The ground-state spin of Fe₇ as a sulfide-bridged vertex-sharing double cubane

Sites 1, 2, 3, 5, 6, 7 are Fe³⁺ (s = 5/2); site 4 is Fe²⁺ (s = 2). H = Σ J Sᵢ·Sⱼ over 12 bonds (model values, cm⁻¹):
J = 300 on 1–2, 1–3, 2–3, 5–6, 5–7, 6–7
J = 100 on 1–4, 2–4, 3–4, 4–5, 4–6, 4–7
Without diagonalizing, which total spin from 0 to 17 has the least energy E(S)? M is the total Sᶻ.

Bounds are rounded outwards (lower ones down, upper ones up) unless marked “about”. Differences and the percentage come from the printed bounds.

Lieb–Mattis fails on the loop 1–2–3–1, with its 3 antiferromagnetic bonds. A best collinear state turns 2, 4, 5 down and frustrates 1–3, 2–4, 4–5, 6–7, for an energy −14250 + 2×4750 = −4750 and |M| = 3.

S(A) sums the spins on the sites A, and a ⊗ b → c gives the sizes of two spins and of their sum. In a coupled state Sᵢ acts as gᵢS(A) (projection theorem), with g = 1 at first. Joining A to B adds the energy K times the product S(A)·S(B), where K = Σ J gᵢgⱼ over the bonds between them:
  S₁ with S₂, 5/2 ⊗ 5/2 → 2: product (6 − 8.75 − 8.75)/2 = −5.75, K = 300, energy −1725; g scales by 1/2 and 1/2.
  S(1,2) with S₃, 2 ⊗ 5/2 → 1/2: product (0.75 − 6 − 8.75)/2 = −7, K = 2×300×(1/2) = 300, energy −2100; g scales by (6 − 7)/0.75 = −4/3 and 7/3.
  S₆ with S₇, 5/2 ⊗ 5/2 → 2: product (6 − 8.75 − 8.75)/2 = −5.75, K = 300, energy −1725; g scales by 1/2 and 1/2.
  S(1,2,3) with S₄, 1/2 ⊗ 2 → 3/2: product (3.75 − 0.75 − 6)/2 = −1.5, K = 2×100×(−2/3) + 100×(7/3) = 100, energy −150; g scales by (0.75 − 1.5)/3.75 = −1/5 and 6/5.
  S₅ with S(6,7), 5/2 ⊗ 2 → 1/2: product (0.75 − 8.75 − 6)/2 = −7, K = 2×300×(1/2) = 300, energy −2100; g scales by (8.75 − 7)/0.75 = 7/3 and −4/3.
  S(1,2,3,4) with S(5,6,7), 3/2 ⊗ 1/2 → 1: product (2 − 3.75 − 0.75)/2 = −1.25, K = 100×(6/5)×(7/3) + 2×100×(−2/3)×(6/5) = 120, energy −150.
So min E ≤ −2×1725 − 2×2100 − 2×150 = −7950, with S = 1. DMRG finds nothing lower, which leaves E(1) ≤ −7950. Any sector with a lower bound above that is out.

Split H − 500M into solvable pieces, whose minima add up to a lower bound. M′ is a piece's own M:
  100 S(1,2,3)² − 250M′ is least at spin 1/2: 100×0.75 − 250×(1/2) = −50; likewise S(5,6,7)²
  50 S(1,2,3,4)² − 250M′ is least at spin 3/2: 50×3.75 − 250×(3/2) = −187.5; likewise S(4,5,6,7)²
Bonds in several pieces get their full J: 200 + 100 = 300 on 1–2 (and bonds equivalent by symmetry). The pieces' fields total 2×250 = 500 on every site. Subtract the squares' s(s+1) terms, 8475. The sum is −2×50 − 2×187.5 − 8475 = −8950, so at M = S, E(S) ≥ −8950 + 500S. That reaches −7950 at S = 2, and excludes S ≥ 3.

A moment bound minimizes ⟨H⟩ requiring only ⟨O†O⟩ ≥ 0 for spin polynomials O of a given degree (at degree 3, scalars and vectors on connected sites), and that S² acts as S(S+1) in the moments used. Optimality adds two facts about a sector's lowest state: ⟨[H, Sᵢ·Sⱼ×Sₖ]⟩ = 0, and ⟨[O, [H, O]]⟩ ≥ 0 for O = Σ c Sᵢ·Sⱼ. Certified bounds on E(S) (costs are for S = 1):
S | multiplets | degree 1 (3 moments, <0.1 s) ≥ | degree 2 (19, <0.1 s) ≥ | + optimality (19, <0.1 s) ≥ | + degree 3 (62, 0.3 s) ≥ | trial ≤
0 | 475 | −8025.1 | −7875.1 | −7875.1 | −7875.1 | −7799.9
1 | 1365 | −8048.3 | −7950.1 | −7950.1 | −7950.1 | −7950.0
2 | 2085 | −7875.1 | −7875.1 | −7875.1 | −7875.1 | −7749.9
The spins not listed are already excluded.

Degree 1 removes S = 2; degree 2 removes S = 0. E(1) is enclosed to 0.1 cm⁻¹ (0.0013% of 7950). So the ground state has S = 1, and not the collinear 3. The lowest level of another spin lies between −7875.1 + 7950 = 74.9 and −7799.9 + 7950.1 = 150.2 cm⁻¹ higher. In H − hM, no higher spin crosses before h = −7875.1 + 7950 = 74.9 cm⁻¹, about 80 T at g = 2 (0.9337 cm⁻¹ per tesla).

Uncertified mean ⟨Sᶻᵢ⟩ at M = S = 1 in the last relaxation (trial state in brackets): −0.08 (−0.08) on {1,2,3,5,6,7}, 1.50 (1.50) on {4}. Over all sites they add up to M, apart from rounding.